Ground state of 26 particles with the Coulomb repulsion 1/r on an oblate spheroid

26 identical classical particles lie on the spheroid ρ² + (z/0.25)² = 1 (ρ is the distance from the z axis). Each of the 325 pairs adds v = 1/r, with r the straight-line distance. Enclose the lowest energy E₀ over all configurations.

Bounds are rounded outwards (lower ones down, upper ones up). Gaps come from the printed bounds, and shares of the gap are rounded so that they add up.

The tangent in r² at r = 1.44 gives v ≥ 1.0416 − 0.16745r² (rounded outwards). All points lie in a ball of squared radius 1, so Σ_pairs r² ≤ 676, and E₀ ≥ 225. A regular 26-gon at ρ = 1 has the distances 0.241, 0.479, 0.709, 0.929, 1.136, 1.326, 1.497, 1.646, 1.771, 1.87, 1.942, 1.985, 2. Unrounded, they give v = 4.148, 2.089, 1.410, 1.076, 0.8802, 0.7540, 0.6680, 0.6075, 0.5647, 0.5348, 0.5150, 0.5037, 0.5000, so E₀ ≤ 364.1.

The best of 600 numerical descents (point group Cs), with its particles grouped by place on the meridian, and with distances and energies from the unrounded positions:
particles | ρ | z | azimuths φ (°) | nearest r | Σv within
4 | 0.5 to 0.53 | 0.21 to 0.22 | 51 146 214 309 | 0.52 to 0.55 | 7.50
19 | 1 | −0.01 to 0.003 | 0 19 38 57 76 95 113 133 152 171 189 208 227 247 265 284 303 322 341 | 0.32 to 0.33 | 176.39
3 | 0.44 to 0.5 | −0.22 | 0 106 254 | 0.55 to 0.56 | 3.85
Pairs between rows add 78.86 (1 with 2), 16.11 (1 with 3), 58.27 (2 with 3). The total, verified and rounded up, gives E₀ ≤ 340.98.

Let K(x, x′) = Σ_m K_m(s, s′) cos m(φ − φ′), s being the place on the meridian. If each K_m is a positive semidefinite form in a few functions of s, then Σ_ij K, with i = j included, is a sum of squares. Subtracting it and sharing the one-body terms among the pairs gives E₀ ≥ 325 min [v − 2K(x, x′) + W(x) + W(x′)] with W = −K(x, x)/25. With functions adapted to the trial configuration above, a semidefinite program picks K at sampled positions, and the minimum is then bounded rigorously on small cells that cover all positions. Its dual, the relaxed optimum, is a pair distribution that no configuration need have. The table gives its (uncertified) particle count and mean z in zones cut midway between the rows above. Gaps are relative to 26a|v′(a)| = 79.0, with a = 0.329 the median nearest distance.
functions for m = 0, 1, … | relaxed optimum | lower bound | gap | seconds
4 2 1 1 1 1 | 1.02 at 0.24, 23.84 at ≈0, 1.14 at −0.24 | 313.4 | 35% | 6.4
6 3 3 1 1 1 1 1 1 | 2.34 at 0.22, 21.41 at ≈0, 2.25 at −0.23 | 328.9 | 15% | 7.1
8 5 5 4 3 3 1 1 1 1 1 1 | 3.04 at 0.22, 19.97 at ≈0, 2.99 at −0.22 | 337.18 | 4.8% | 7.7
10 9 7 7 6 5 5 3 3 2 2 1 1 1 1 1 | 3.44 at 0.22, 19.13 at ≈0, 3.43 at −0.22 | 340.48 | 0.63% | 21
13 11 11 9 9 8 7 6 5 5 4 3 3 2 2 1 1 1 1 1 | 3.52 at 0.22, 18.97 at ≈0, 3.51 at −0.22 | 340.72 | 0.33% | 43

A harmonic costs nothing on a thin ring where its own sum vanishes. On the trial's largest row, the unrounded angles give Σ_ij cos m(φ − φ′) = 2×10⁻⁶, 0.0003, 0.002, 0.01, 0.002, 2×10⁻⁵, 0.0008, 8×10⁻⁵, 5×10⁻⁵, 7×10⁻⁵, 0.0002, 0.002, 0.0001, 0.02 for m = 1 to 14. Of the best kernel's gap of 0.26 (with shares from unrounded values), 50% is the trial's Σ_ij K, led by m = 1 (13%), m = 2 (10%), m = 0 (8%) and m = 3 (6%). Passing from sampled positions to whole cells loses 27%, and the rest is pairs above the minimum.

The number n of particles with |z| < 0.25 cos(9π/32) ≈ 0.159 is 19 in the trial and 18.97 in the best kernel's relaxed optimum. Once n is fixed, pairs with two, one or no particles there can have separate minima. For n = 19 a new kernel gives 171 × 1.04876 + 133 × 1.04809 + 21 × 1.04722 ≥ 340.72. One more kernel is made for n = 0 to 18 together and one for n = 20 to 26 together (132 s in all), and each n takes the best bound from any kernel, the earlier ones included:
n | E, at least
0 to 16 | 342.30
17 | 341.63
18 | 340.99
19 | 340.72
20 | 340.74
21 | 341.37
22 to 26 | 342.03
Bounds above 340.98 rule out all but n = 19 and 20 for a ground state. In all, 340.72 ≤ E₀ ≤ 340.98, a gap of 0.33% against the tangent's 147%.